Raising a lower bound with T1 and T2 operators, a few at a time: 3 electrons in 4 orbitals of HOCH₂···H···BeH with H1 1.32 Å from C and 1.51 Å from Be

The reacting complex HOCH₂···H···BeH, with H1 1.32 Å from C and 1.51 Å from Be, in a straight line. We keep 3 electrons in 4 atom-centred combinations of ROHF/cc-pVDZ orbitals of the doublet, and freeze the other 20. They are 1 = s(H1), 2 = sp(C), 3 = sp(Be), 4 = p(Be).

Let a_p and b_p remove an up and a down electron from orbital p, and E_pq = a_p†a_q + b_p†b_q. Then H = Σ h_pq E_pq + ½ Σ (pq|rs) (E_pq E_rs − δ_qr E_ps) is defined by these rounded integrals, with h_pq = h_qp and (pq|rs) = (qp|rs) = (rs|pq). Any others are set to zero. That can drop small repulsion integrals, apart from their mean field, which we add to h. With that and the rounding, this H is only a model of the active space. Energies are in millihartree.
h11 = −1228, h22 = −1086, h33 = −839, h44 = −676, h12 = −345, h13 = −284, h14 = 2, h23 = 16, h24 = −2, h34 = −1
(11|11) = 924, (11|22) = 461, (11|33) = 388, (11|44) = 281, (22|22) = 698, (22|33) = 239, (22|44) = 190, (33|33) = 422, (33|44) = 351, (44|44) = 366
(12|12) = 13, (13|13) = 10, (14|14) = 2, (34|34) = 55
(11|12) = 9, (11|13) = −9, (11|23) = 6, (22|12) = 3, (22|13) = −9, (22|23) = 19, (33|13) = 13, (33|23) = 4, (44|12) = 2, (44|13) = 2, (44|23) = 2
(12|13) = −2

E₀ is the lowest energy of this finite-basis H for 3 electrons with total spin 1/2. ⟨H⟩ is linear in the moments γ_pq = ⟨E_pq⟩ and Γ(pq|rs) = ⟨E_pq E_rs⟩ − δ_qr γ_ps, the spin-free one- and two-electron reduced density matrices (RDMs). As H is real, we can take the state to be real, with γ_pq = γ_qp and Γ(pq|rs) = Γ(rs|pq) = Γ(qp|sr). Minimizing ⟨H⟩ over all values of the moments that meet a chosen set of necessary conditions is a semidefinite program, and gives a lower bound (the variational 2-RDM method, or bootstrap).

Our operators are the excitations E_pq, the triplet excitations M_pq = √6 b_p†a_q, the singlet pairs S_pq = b_q a_p + b_p a_q, the triplet pairs T_pq = √6 a_q a_p, the hole pairs S† and T†, and c_p = √2 a_p and c†. The square roots only clear fractions. Averaging a state over all directions of its spin leaves γ and Γ unchanged, so we always do so, for trial states too. Then γ and Γ determine the averages of our operators' products, through ⟨a_p†a_q⟩ = γ_pq/2, ⟨a_p†b_r†b_s a_q⟩ = [2Γ(pq|rs) + Γ(ps|rq)]/6 and ⟨a_p†a_r†a_s a_q⟩ = [Γ(pq|rs) − Γ(ps|rq)]/6, and the same with a and b exchanged.

The N-representability conditions that we impose are:
- Sum rules, two for the number of electrons and one for the total spin: Σ γ_pp = 3, Σ_r Γ(pq|rr) = 2γ_pq and Σ Γ(pq|qp) = 0.
- The square O†O has ⟨O†O⟩ ≥ 0 for every real combination O of the operators in a chosen basis, so that their moment matrix ⟨A†B⟩ is positive semidefinite. It has a block for each type of operator, and the constant 1 counts as type E. Complete blocks give the P (S, T), Q (S†, T†) and G (E, M) conditions.

For a cubic operator O, the three-body terms cancel in the anticommutator {O†, O} = O†O + OO†, which we take as its square. So ⟨{O†, O}⟩ ≥ 0 is one more condition on the same moments (Erdahl). Cubic operators in the basis get blocks of their own, with entries ⟨{A†, B}⟩. The blocks Ec and Ma hold the products E_pq c_r (spin 1/2) and M_pq a_r (spin 3/2), and if complete they give the T2 condition. Sc and Ta hold S_pq c_r (spin 1/2) and T_pq a_r (spin 3/2), and give T1. Not all are independent, as S_pq c_r + S_qr c_p + S_rp c_q = 0.

This H is small enough to diagonalize, so we do that first. To make a trial state, we take the main kets of the exact lowest state, and optimize and round their amplitudes. This trial state, which we don't normalize, gives an upper bound. In its kets, pq creates the singlet pair a_p†b_q† + a_q†b_p†, pp creates a_p†b_p†, and a lone p creates a_p†.
ψ = 100|22 3⟩ + 86|12 3⟩ − 80|11 2⟩ + 79|11 3⟩ − 77|33 2⟩ − 62|13 2⟩ + 59|22 1⟩ − 46|33 1⟩ + 5|44 2⟩ + 4|44 1⟩
Its energy is U ≈ −2775.075, and its correlation energy, counted from the determinant of its most occupied natural orbitals, is 18.8. The orbitals hold 0.95, 1.08, 0.97 and 0.00 electrons. By the gap we mean U minus the lower bound, and by a gain or loss a rise or fall of the lower bound. We also use E₀ to judge our progress and decide when to stop.

We start with every linear and quadratic operator in the basis. The bound is then −2776.839.

At each step we look for single operators or small groups that would rule out the current minimizer, and shortlist them, mainly by cheap estimates that use ψ. We try each candidate by solving again, and keep the one that raises the bound most per operator. Those that we show or work through are picked afterwards: the winner, and a sample that favours large gains and violations. Choices are made before rounding, and ties or very near ties are broken arbitrarily. Gains, losses and computed bounds follow from the rounded gaps, so a very small gain or loss shows as zero. Moments, matrix entries, weights and other diagnostics are each rounded from unrounded values, so they can disagree in the last digits, or show as zero when small. Numbers are computed in floating point unless they are called proved. Proved bounds are rounded outwards, and the windows between them come from the printed numbers, as do percentages. By the minimizer we mean the optimal moments, taken near their analytic centre if they aren't unique.

The dual solution is a certificate: it writes ⟨H⟩ as the bound plus nonnegative terms, such as weighted squares. A term's slack is its value in ψ, so the slacks add up to the gap and show where the bound, or ψ, falls short. In a tight certificate, an operator's square can therefore have a large weight only if the operator nearly annihilates ψ. A certificate's split into squares isn't unique, so squares that we quote in different places can come from different splits.

Step 1. The gap is 1.764. We try 16 candidates, and show 6.
Slack in each block or other part of the certificate, leaving out any that rounds to zero: E 0.68, M 0.69, S 0.31, S† 0.07, T 0.01.
Terms with most slack, taking at most one from each block: the square of E22 − 0.39 E21 − 0.39 E13 − 0.97 + … with weight 182 has 0.66; the square of M12 + 0.69 M22 − 0.69 M21 + 0.64 M13 + … with weight 45 has 0.53.
(a) The minimizer has Γ(12|21) = 0.183 (0.174 in ψ; coefficient 13 in ⟨H⟩, counting every term with this moment) and Γ(12|31) = 0.453 (0.442 in ψ; coefficient −4 in ⟨H⟩). For A = M21a2, B = M21a3 and C = M31a2,
⟨{A†, A}⟩ = 3γ22 − Γ(11|22) − 2Γ(12|21) − 3Γ(22|22) = 0.889
⟨{A†, B}⟩ = Γ(11|23) − Γ(12|31) − 3Γ(22|23) = −0.9218, ⟨{B†, B}⟩ = 3γ22 − 2Γ(11|22) + Γ(11|33) − Γ(12|21) − Γ(13|31) − 2Γ(22|33) − Γ(23|32) = 0.951
⟨{A†, C}⟩ = 3γ23 − 2Γ(11|23) − Γ(12|31) − 3Γ(22|23) = −0.306, ⟨{B†, C}⟩ = −3Γ(23|23) = 0.249, ⟨{C†, C}⟩ = 3γ33 + Γ(11|22) − 2Γ(11|33) − Γ(12|21) − Γ(13|31) − 2Γ(22|33) − Γ(23|32) = 0.78
So O = A + 0.9B + 0.1C has ⟨{O†, O}⟩ = −0.0085, against 0.029 in ψ.
Adding M21a2, M21a3 and M31a2 gains 0.055, though none of them helps alone.
(b) The minimizer has Γ(12|31) = 0.453 (0.442 in ψ; coefficient −4 in ⟨H⟩) and Γ(22|22) = 0.393 (0.400 in ψ). For A = S22c1, B = S13c2 and C = S33c1,
⟨{A†, A}⟩ = 8 − 4γ11 − 8γ22 + 4Γ(11|22) + 4Γ(22|22) = 0.334
⟨{A†, B}⟩ = 2γ23 − 2Γ(11|23) − 2Γ(12|31) − 2Γ(22|23) = −0.683, ⟨{B†, B}⟩ = 4 − 2γ11 − 2γ22 − 2γ33 + Γ(11|22) + 2Γ(11|33) + 2Γ(13|31) + Γ(22|33) = 1.339
⟨{A†, C}⟩ = 4Γ(23|23) = −0.332, ⟨{B†, C}⟩ = 2γ23 + 2Γ(12|31) − 2Γ(23|33) = 0.687, ⟨{C†, C}⟩ = 8 − 4γ11 − 8γ33 + 4Γ(11|33) + 4Γ(33|33) = 0.35
So O = A + 0.9B − 0.7C has ⟨{O†, O}⟩ = −0.040, against 0.0076 in ψ.
Adding S13c2, S22c1 and S33c1 gains 0.653, though none of them helps alone.
(c) The minimizer has Γ(12|21) = 0.183 (0.174 in ψ; coefficient 13 in ⟨H⟩) and Γ(13|31) = 0.047 (0.039 in ψ; coefficient 10 in ⟨H⟩). For A = T12a3,
⟨{A†, A}⟩ = 6 − 3γ11 − 3γ22 − 3γ33 + Γ(11|22) + Γ(11|33) − Γ(12|21) − Γ(13|31) + Γ(22|33) − Γ(23|32) = −0.0014
So O = A has ⟨{O†, O}⟩ = −0.0014, against 0.0018 in ψ.
Adding T12a3 gains 0.020.
Gains from other candidates: M21a2, M21a3 and M22a3 → 0.152; S12c4, S13c4 and S22c4 → 0.067; S13c2 and S22c1 → 0.344.
We keep S13c2, S22c1 and S33c1.

In tables, O combines the new operators, and perhaps some already in the basis, so that its square has a negative average at the minimizer.

Step 2. The gap is 1.111. We try 23 candidates, and show 7.
Slack by part: E 0.22, M 0.43, S 0.27, S† 0.06, T 0.01, Sc 0.12.
Terms with most slack: the square of M21 + 0.99 M11 − 0.87 M12 − 0.87 M13 + … with weight 46 has 0.24; the square of S44 + 0.78 S11 − 0.46 S23 − 0.44 S12 + … with weight 52 has 0.17; the square of E22 + 0.5 E32 + 0.47 E12 − 1.02 + … with weight 55 has 0.16.
The minimizer has Γ(11|33) = 0.733 (0.740 in ψ) and Γ(22|22) = 0.395 (0.400 in ψ). For A = S22c1, B = S13c2, C = S33c1 and D = S44c3,
⟨{A†, A}⟩ = 8 − 4γ11 − 8γ22 + 4Γ(11|22) + 4Γ(22|22) = 0.3361
⟨{A†, B}⟩ = 2γ23 − 2Γ(11|23) − 2Γ(12|31) − 2Γ(22|23) = −0.66217, ⟨{B†, B}⟩ = 4 − 2γ11 − 2γ22 − 2γ33 + Γ(11|22) + 2Γ(11|33) + 2Γ(13|31) + Γ(22|33) = 1.3225
⟨{A†, C}⟩ = 4Γ(23|23) = −0.3266, ⟨{B†, C}⟩ = 2γ23 + 2Γ(12|31) − 2Γ(23|33) = 0.6701, ⟨{C†, C}⟩ = 8 − 4γ11 − 8γ33 + 4Γ(11|33) + 4Γ(33|33) = 0.3572
⟨{A†, D}⟩ = 0, ⟨{B†, D}⟩ = −2Γ(14|24) = −0.006, ⟨{C†, D}⟩ = −4Γ(14|34) = 0.139, ⟨{D†, D}⟩ = 8 − 4γ33 − 8γ44 + 4Γ(33|44) + 4Γ(44|44) = 4.06
So O = A + 0.82B − 0.64C + 0.02D has ⟨{O†, O}⟩ = −0.0017, against 0.0036 in ψ.
Adding S44c3 gains 0.044.
Other candidates:
add | O | ⟨{O†, O}⟩ | in ψ | gain
S11c2, S11c3 | S22c1 − 0.9 S11c2 − 0.9 S11c3 + 0.6 S13c2 | −0.024 | 0.0036 | 0.298
S11c2, S11c3, S22c3 | S11c2 + 0.5 S11c3 − 0.5 S22c1 + 0.5 S22c3 − 0.5 S33c1 | −0.020 | 0.0054 | 0.372
S11c2, S11c3, S33c2 | S11c3 + 0.8 S11c2 + 0.3 S33c2 − 0.2 S33c1 | −0.014 | 0.0050 | 0.358
S44c1 | S22c1 + 0.8 S13c2 − 0.6 S33c1 − 0.04 S44c1 | −0.0050 | 0.0040 | 0.118
S44c2 | S22c1 + 0.77 S13c2 − 0.5 S33c1 + 0.03 S44c2 | −0.0035 | 0.0039 | 0.095
T12a3 | T12a3 | −0.0043 | 0.0018 | 0.080
We keep S11c2 and S11c3. To see why S11c2 and S11c3 go together, note that S11c2|11 2⟩ = S11c3|11 3⟩. These kets have amplitudes −80 and 79 in ψ, so they cancel in S11c2 + S11c3. Its square averages to 0.036 in ψ, against 0.73 for S11c2 alone. The new certificate has S11c3 in the square of S11c2 + 0.96 S11c3 − 0.88 S22c1 − 0.24 S33c1 + …, with weight 13, and its cross terms with S11c3 supply 25 of the coefficient 26 of Γ(13|33) in ⟨H⟩.

Step 3. The gap is 0.813. We try 25 candidates, and show 7.
Slack by part: E 0.20, M 0.16, S 0.29, S† 0.03, T 0.02, Sc 0.11.
Terms with most slack: the square of E22 + 0.59 E12 + 0.54 E32 − 0.66 + … with weight 38 has 0.19; the square of S44 + 0.65 S11 − 0.32 S23 − 0.27 S12 + … with weight 73 has 0.17; the square of M11 + 0.96 M21 − 0.84 M12 − 0.78 M13 + … with weight 53 has 0.16.
(a) The minimizer has Γ(12|21) = 0.182 (0.174 in ψ; coefficient 13 in ⟨H⟩) and Γ(22|33) = 0.961 (0.965 in ψ). For A = M21a2, B = M12a3 and C = M31a3,
⟨{A†, A}⟩ = 3γ22 − Γ(11|22) − 2Γ(12|21) − 3Γ(22|22) = 0.8834
⟨{A†, B}⟩ = 3Γ(12|13) = 0.6298, ⟨{B†, B}⟩ = 3γ11 − 2Γ(11|22) − 2Γ(11|33) − Γ(12|21) − Γ(13|31) + Γ(22|33) − Γ(23|32) = 1.2611
⟨{A†, C}⟩ = −Γ(22|33) − 2Γ(23|32) = 0.4640, ⟨{B†, C}⟩ = −3Γ(12|13) = −0.6298, ⟨{C†, C}⟩ = 3γ33 − Γ(11|33) − 2Γ(13|31) − 3Γ(33|33) = 1.3736
So O = A − 0.86B − 0.73C has ⟨{O†, O}⟩ = −0.0034, against 0.011 in ψ.
Adding M12a3, M21a2 and M31a3 gains 0.003, though none of them helps alone.
(b) The minimizer has γ23 = 0.020 (0.016 in ψ; coefficient 32 in ⟨H⟩) and Γ(11|11) = 0.372 (0.375 in ψ). For A = S11c2, B = S11c3, C = S33c1 and D = S44c1,
⟨{A†, A}⟩ = 8 − 8γ11 − 4γ22 + 4Γ(11|11) + 4Γ(11|22) = 0.7373
⟨{A†, B}⟩ = −4γ23 + 4Γ(11|23) = −0.8335, ⟨{B†, B}⟩ = 8 − 8γ11 − 4γ33 + 4Γ(11|11) + 4Γ(11|33) = 0.9624
⟨{A†, C}⟩ = −4Γ(13|23) = −0.0534, ⟨{B†, C}⟩ = 4γ13 − 4Γ(11|13) − 4Γ(13|33) = 0.1410, ⟨{C†, C}⟩ = 8 − 4γ11 − 8γ33 + 4Γ(11|33) + 4Γ(33|33) = 0.355
⟨{A†, D}⟩ = −4Γ(14|24) = 0.002, ⟨{B†, D}⟩ = −4Γ(14|34) = 0.146, ⟨{C†, D}⟩ = 4Γ(34|34) = −0.12, ⟨{D†, D}⟩ = 8 − 4γ11 − 8γ44 + 4Γ(11|44) + 4Γ(44|44) = 4.17
So O = A + 0.9B − 0.2C − 0.04D has ⟨{O†, O}⟩ = −0.0046, against 0.0040 in ψ.
Adding S44c1 gains 0.146.
Gains from other candidates: S12c3 → 0.068; S22c3 → 0.074; S33c2 → 0.060; S33c2 and S44c1 → 0.243; T12a3 → 0.004.
We keep S44c1, which takes three electrons from s(H1) and p(Be).

Step 4. The gap is 0.667. We try 24 candidates, and show 6.
The minimizer has Γ(22|22) = 0.396 (0.400 in ψ) and γ23 = 0.020 (0.016 in ψ; coefficient 32 in ⟨H⟩). For A = S22c1, B = S12c3 and C = S11c2,
⟨{A†, A}⟩ = 8 − 4γ11 − 8γ22 + 4Γ(11|22) + 4Γ(22|22) = 0.3374
⟨{A†, B}⟩ = 2γ23 + 2Γ(12|31) − 2Γ(22|23) = 0.7403, ⟨{B†, B}⟩ = 4 − 2γ11 − 2γ22 − 2γ33 + 2Γ(11|22) + Γ(11|33) + 2Γ(12|21) + Γ(22|33) = 1.6413
⟨{A†, C}⟩ = 4γ12 − 4Γ(11|12) − 4Γ(12|22) = −0.0655, ⟨{B†, C}⟩ = 2γ13 − 2Γ(11|13) + 2Γ(12|23) = −0.008, ⟨{C†, C}⟩ = 8 − 8γ11 − 4γ22 + 4Γ(11|11) + 4Γ(11|22) = 0.73
So O = A − 0.45B + 0.1C has ⟨{O†, O}⟩ = −0.0016, against 0.0017 in ψ.
Adding S12c3 gains 0.079.
Other candidates:
add | O | ⟨{O†, O}⟩ | in ψ | gain
S11c4, S12c4, S22c4 | S12c4 + S22c4 + 0.36 S11c4 | −0.0065 | 0.010 | 0.014
S12c4, S22c4, S23c4 | S22c4 + 0.9 S12c4 + 0.6 S23c4 | −0.0030 | 0.0037 | 0.006
S22c3 | S11c2 + 0.9 S22c3 − 0.8 S22c1 − 0.34 S13c2 | −0.010 | 0.0030 | 0.132
S33c2 | S11c3 + 0.7 S11c2 + 0.4 S33c2 − 0.2 S33c1 − 0.04 S44c1 | −0.0040 | 0.0042 | 0.097
T12a3 | T12a3 | −0.0025 | 0.0018 | 0.022
We keep S22c3, which takes three electrons from sp(C) and sp(Be). The new certificate has S22c3 in the square of S11c2 + 0.6 S11c3 − 0.32 S22c1 + 0.31 S22c3 + …, with weight 39.

Step 5. The gap is 0.535. We try 22 candidates, and show 6.
Terms with most slack: the square of M11 + 0.97 M21 − 0.74 M13 − 0.74 M12 + … with weight 59 has 0.14; the square of S11c2 + 0.61 S11c3 − 0.53 S33c1 + 0.52 S22c1 + … with weight 25 has 0.11.
add | O | ⟨{O†, O}⟩ | in ψ | gain
M11a2, M21a2, M22a3, M32a3 | M11a2 − 0.4 M32a3 − 0.38 M22a3 + 0.1 M21a2 | −0.0016 | 0.0066 | 0.003
S12c3 | S22c1 − 0.53 S12c3 − 0.37 S22c3 + 0.3 S11c3 − 0.3 S33c1 − 0.02 S44c1 | −0.0019 | 0.0017 | 0.019
S12c3, S33c2 | S11c3 + 0.7 S11c2 − 0.4 S33c1 + 0.4 S33c2 − 0.1 S12c3 − 0.04 S44c1 | −0.0031 | 0.0041 | 0.066
S23c1 | S22c1 + 0.8 S23c1 − 0.57 S22c3 + 0.5 S11c3 + 0.3 S13c2 − 0.02 S44c1 | −0.0024 | 0.0027 | 0.019
S23c1, S33c2, S44c2, S44c3 | (no short one found with round coefficients and a sizeable violation) | – | – | 0.135
S33c2 | S11c3 + 0.75 S11c2 + 0.37 S33c2 − 0.2 S33c1 − 0.04 S44c1 | −0.0022 | 0.0039 | 0.033
We keep S23c1, S33c2, S44c2 and S44c3.

Step 6. The gap is 0.400. We try 21 candidates, and show 6.
Terms with most slack: the square of M11 + 0.97 M21 − 0.84 M12 − 0.65 M13 + … with weight 65 has 0.13; the square of S11c3 + 0.86 S11c2 + 0.71 S22c1 − 0.53 S33c1 + … with weight 19 has 0.11.
Gains from some candidates: M11a2, M12a3, M21a2 and M31a3 → 0.047; S11c4, S12c4 and S13c4 → 0.011; S11c4, S12c4, S13c4 and S22c4 → 0.015; S14c2 and S22c4 → 0.004; S34c1 → 0.005; S34c2 → 0.004.
A larger group can help where its members can't. So when progress is slow, we may also add many of a block's operators at once, and repeatedly drop those that the certificate needs least. Of the groups along the way that are small enough for one step (never over 14) and keep over 15% of the gain that the pruning starts with, we take the one that gains most per operator. Blocks that are hardly violated or lack fewer than four operators are left out. A dash means that the operators added gain too little to be worth pruning, or that pruning left no such group.
block | lowest eigenvalue if complete | missing operators | gain from all | group left by pruning | its gain | per operator
Ec | −0.0064 | 64 | 0.336 | – | – | –
Ma | −0.0054 | 24 | 0.181 | M11a2, M11a3, M12a3, M22a3, M31a3, M32a3, M43a4 | 0.129 | 0.018
Sc | −0.0034 | 13 | 0.050 | S11c4, S14c3, S22c4, S23c4, S34c1 | 0.042 | 0.0084
We keep M11a2, M11a3, M12a3, M22a3, M31a3, M32a3 and M43a4.

Step 7. The gap is 0.271. We try 33 candidates.
Terms with most slack: the square of S22c1 + 0.89 S13c2 − 0.77 S33c1 + 0.41 S11c2 + … with weight 29 has 0.10; the square of M11a2 − 0.75 M22a3 − 0.68 M11a3 − 0.66 M32a3 + … with weight 29 has 0.05; the square of M11 + 0.92 M21 − 0.8 M12 − 0.71 M13 + … with weight 22 has 0.040.
As a check, we then solve for each operator not yet in block Ma, with these gains: M11a4 → 0.000; M12a4 → 0.001; M13a4 → 0.001; M21a2 → 0.011; M21a3 → 0.001; M21a4 → 0.001; M22a4 → 0.002; M23a4 → 0.006; M31a2 → 0.009; M31a4 → 0.002; M32a4 → 0.000; M33a4 → 0.005; M41a2 → 0.003; M41a3 → 0.002; M41a4 → 0.001; M42a3 → 0.002; M42a4 → 0.002.
And for each not yet in block Sc: S11c4 → 0.001; S12c3 → 0.000; S12c4 → 0.001; S13c4 → 0.001; S14c2 → 0.002; S14c3 → 0.002; S22c4 → 0.001; S23c4 → 0.001; S24c1 → 0.001; S24c3 → 0.002; S33c4 → 0.001; S34c1 → 0.003; S34c2 → 0.003.
The best of these is also the best of our candidates. We keep M21a2, which takes two electrons from s(H1) and sp(C) and puts one into sp(C).

Step 8. The gap is 0.260. We try 30 candidates, and show 2.
Slack by part: E 0.022, M 0.031, S 0.047, T 0.003, Ma 0.040, Sc 0.117.
add | O | ⟨{O†, O}⟩ | in ψ | gain
M31a2 | (no short one found with round coefficients and a sizeable violation) | – | – | 0.020
S11c4, S12c4, S13c4 | S11c4 + 0.7 S12c4 + 0.58 S13c4 | −0.0015 | 0.00062 | 0.015
We keep M31a2, which takes two electrons from s(H1) and sp(C) and puts one into sp(Be).

Step 9. The gap is 0.240. We try 34 candidates, and show 9.
The minimizer has γ44 = 0.0028 (0.0012 in ψ) and Γ(11|13) = 0.3017 (0.3034 in ψ; coefficient −18 in ⟨H⟩). For A = S11c4, B = S12c4 and C = S13c4,
⟨{A†, A}⟩ = 8 − 8γ11 − 4γ44 + 4Γ(11|11) + 4Γ(11|44) = 1.8950
⟨{A†, B}⟩ = −4γ12 + 4Γ(11|12) + 2Γ(12|44) = −1.6004, ⟨{B†, B}⟩ = 4 − 2γ11 − 2γ22 − 2γ44 + 2Γ(11|22) + Γ(11|44) + 2Γ(12|21) + Γ(22|44) = 1.8651
⟨{A†, C}⟩ = −4γ13 + 4Γ(11|13) + 2Γ(13|44) = −1.3157, ⟨{B†, C}⟩ = −2γ23 + 2Γ(11|23) + 2Γ(12|31) + Γ(23|44) = 0.4710, ⟨{C†, C}⟩ = 4 − 2γ11 − 2γ33 − 2γ44 + 2Γ(11|33) + Γ(11|44) + 2Γ(13|31) + Γ(33|44) = 1.7057
So O = A + 0.71B + 0.57C has ⟨{O†, O}⟩ = −0.0019, against 0.00024 in ψ.
Adding S11c4, S12c4 and S13c4 gains 0.016, and separately they gain 0.000, 0.001 and 0.001.
Gains from other candidates: M21a4 and M22a4 → 0.003; M21a4, M22a4 and M23a4 → 0.003; M23a4 → 0.003; M33a4 → 0.003; S14c2 and S24c1 → 0.002; S24c3 → 0.002; S34c1 → 0.003; S34c2 → 0.003.
We keep S11c4, S12c4 and S13c4. Note that (S12c4)†|12 3⟩ = −(S11c4)†|22 3⟩ and (S12c4)†|13 2⟩ = 0.5 (S11c4)†|22 3⟩. In ψ, |12 3⟩, |13 2⟩ and |22 3⟩ have amplitudes 86, −62 and 100, so they cancel in the adjoint of S12c4 + 1.2 S11c4. Its square averages to 0.75 in ψ, against 1.9 for S12c4 alone. The new certificate has S11c4 in the square of S11c4 + 0.71 S12c4 + 0.57 S13c4 − 0.1 S11c3 + …, with weight 8.0.

Step 10. The gap is 0.224. We try 29 candidates, and show 11.
The minimizer has γ44 = 0.0029 (0.0012 in ψ) and Γ(11|13) = 0.3017 (0.3034 in ψ; coefficient −18 in ⟨H⟩). For A = S11c4, B = S23c4, C = S22c4 and D = S13c4,
⟨{A†, A}⟩ = 8 − 8γ11 − 4γ44 + 4Γ(11|11) + 4Γ(11|44) = 1.89525
⟨{A†, B}⟩ = 4Γ(12|13) = 0.83619, ⟨{B†, B}⟩ = 4 − 2γ22 − 2γ33 − 2γ44 + 2Γ(22|33) + Γ(22|44) + 2Γ(23|32) + Γ(33|44) = 0.3930
⟨{A†, C}⟩ = 4Γ(12|12) = 0.93964, ⟨{B†, C}⟩ = −4γ23 + 4Γ(22|23) + 2Γ(23|44) = 0.30639, ⟨{C†, C}⟩ = 8 − 8γ22 − 4γ44 + 4Γ(22|22) + 4Γ(22|44) = 0.9994
⟨{A†, D}⟩ = −4γ13 + 4Γ(11|13) + 2Γ(13|44) = −1.3150, ⟨{B†, D}⟩ = −2γ12 + 2Γ(12|33) + Γ(12|44) + 2Γ(13|32) = −0.7046, ⟨{C†, D}⟩ = 4Γ(12|32) = −0.0058, ⟨{D†, D}⟩ = 4 − 2γ11 − 2γ33 − 2γ44 + 2Γ(11|33) + Γ(11|44) + 2Γ(13|31) + Γ(33|44) = 1.7052
So O = A − 0.86B − 0.67C + 0.41D has ⟨{O†, O}⟩ = −0.0013, against 0.00004 in ψ.
Adding S22c4 and S23c4 gains 0.010, and separately they gain 0.001 and 0.001.
Gains from other candidates: M13a4, M33a4 and M41a4 → 0.006; M23a4 → 0.003; M33a4 and M41a4 → 0.005; M41a4 → 0.003; M41a4 and M42a4 → 0.004; S14c2 → 0.001; S22c4 and S33c4 → 0.003; S23c4 → 0.001; S23c4 and S33c4 → 0.006; S33c4 → 0.002.
We keep S22c4 and S23c4. The new certificate has S22c4 in the square of S23c4 − 0.92 S11c4 + 0.69 S22c4 + 0.1 S12c4 + …, with weight 13, and its cross terms with S22c4 supply 3.6 of the coefficient 4 of Γ(12|44) in ⟨H⟩.

Step 11. The gap is 0.214. We try 21 candidates, and show 1.
add | O | ⟨{O†, O}⟩ | in ψ | gain
S33c4 | S22c4 + 0.74 S12c4 + 0.64 S33c4 + 0.6 S23c4 + 0.56 S13c4 + 0.04 S22c1 | −0.0010 | 0.00067 | 0.008
We keep S33c4, which takes three electrons from sp(Be) and p(Be).

At step 9 we also tried adding many operators at once and pruning them, but got no better small group. With 26 operators added, the bound is −2775.281 and the gap is 0.206. We stop here, after trying two more steps and undoing them, because they gain little per operator. The first one's best candidate, M21a3, would gain only 0.002. Adding many operators at once and pruning them gives no better small group.

Gains from completing one block: Ec → 0.156; Ma → 0.005; Sc → 0.000; Ta → 0.000.
Completing every cubic block would leave a gap of 0.043.

Call an orbital full if it holds over 1.5 electrons in ψ, empty if under 0.5, and otherwise half-full. This is what the bound loses when a whole class of operators is taken out of the basis, leaving aside the constant and any linear operators:
block | takes electrons from | puts them into | operators | loss
Ma | half-full, half-full | half-full | 8 | 0.147
Ma | empty, half-full | empty | 1 | 0.012
Sc | half-full, half-full, half-full | – | 8 | 0.795
Sc | empty, half-full, half-full | – | 6 | 0.034
Sc | empty, empty, half-full | – | 3 | 0.170

The sum-of-squares certificate for the conditions that we chose, rounded to rational numbers and verified in exact arithmetic, proves E₀ ≥ −2775.282. These are some of its main squares:
weight | operator | slack
119 | S12 − 0.73 S11 + 0.72 S13 − 0.6 S23 + … | 0.024
60 | S22c1 + 0.71 S13c2 − 0.37 S33c1 − 0.35 S11c3 + … | 0.060
28 | M11a2 − 0.71 M22a3 − 0.66 M11a3 − 0.64 M32a3 + … | 0.019
20 | S11c4 − 0.72 S23c4 − 0.67 S22c4 + 0.32 S13c4 + … | 0.001
17 | S11c2 + 0.99 S11c3 − 0.71 S23c1 − 0.71 S33c1 + … | 0.032
6.8 | S22c4 + 0.77 S12c4 + 0.67 S23c4 + 0.58 S33c4 + … | 0.004
Note that S11|11 3⟩ = S12|12 3⟩. These kets have amplitudes 79 and 86 in ψ, so they cancel in S11 − 0.92 S12. Its square averages to 0.30 in ψ, against 0.75 for S11 alone.
Note that (S22c4)†|11 3⟩ = −(S12c4)†|12 3⟩. These kets have amplitudes 79 and 86 in ψ, so they cancel in the adjoint of S22c4 + 0.92 S12c4. Its square averages to 0.16 in ψ, against 1.0 for S22c4 alone.

With the trial state, we have proved −2775.282 ≤ E₀ ≤ −2775.075, a window of 0.207, or 1.1% of ψ's correlation energy. Our earlier diagonalization gave E₀ ≈ −2775.095, so the lower bound is off by 0.187 and the upper by 0.020.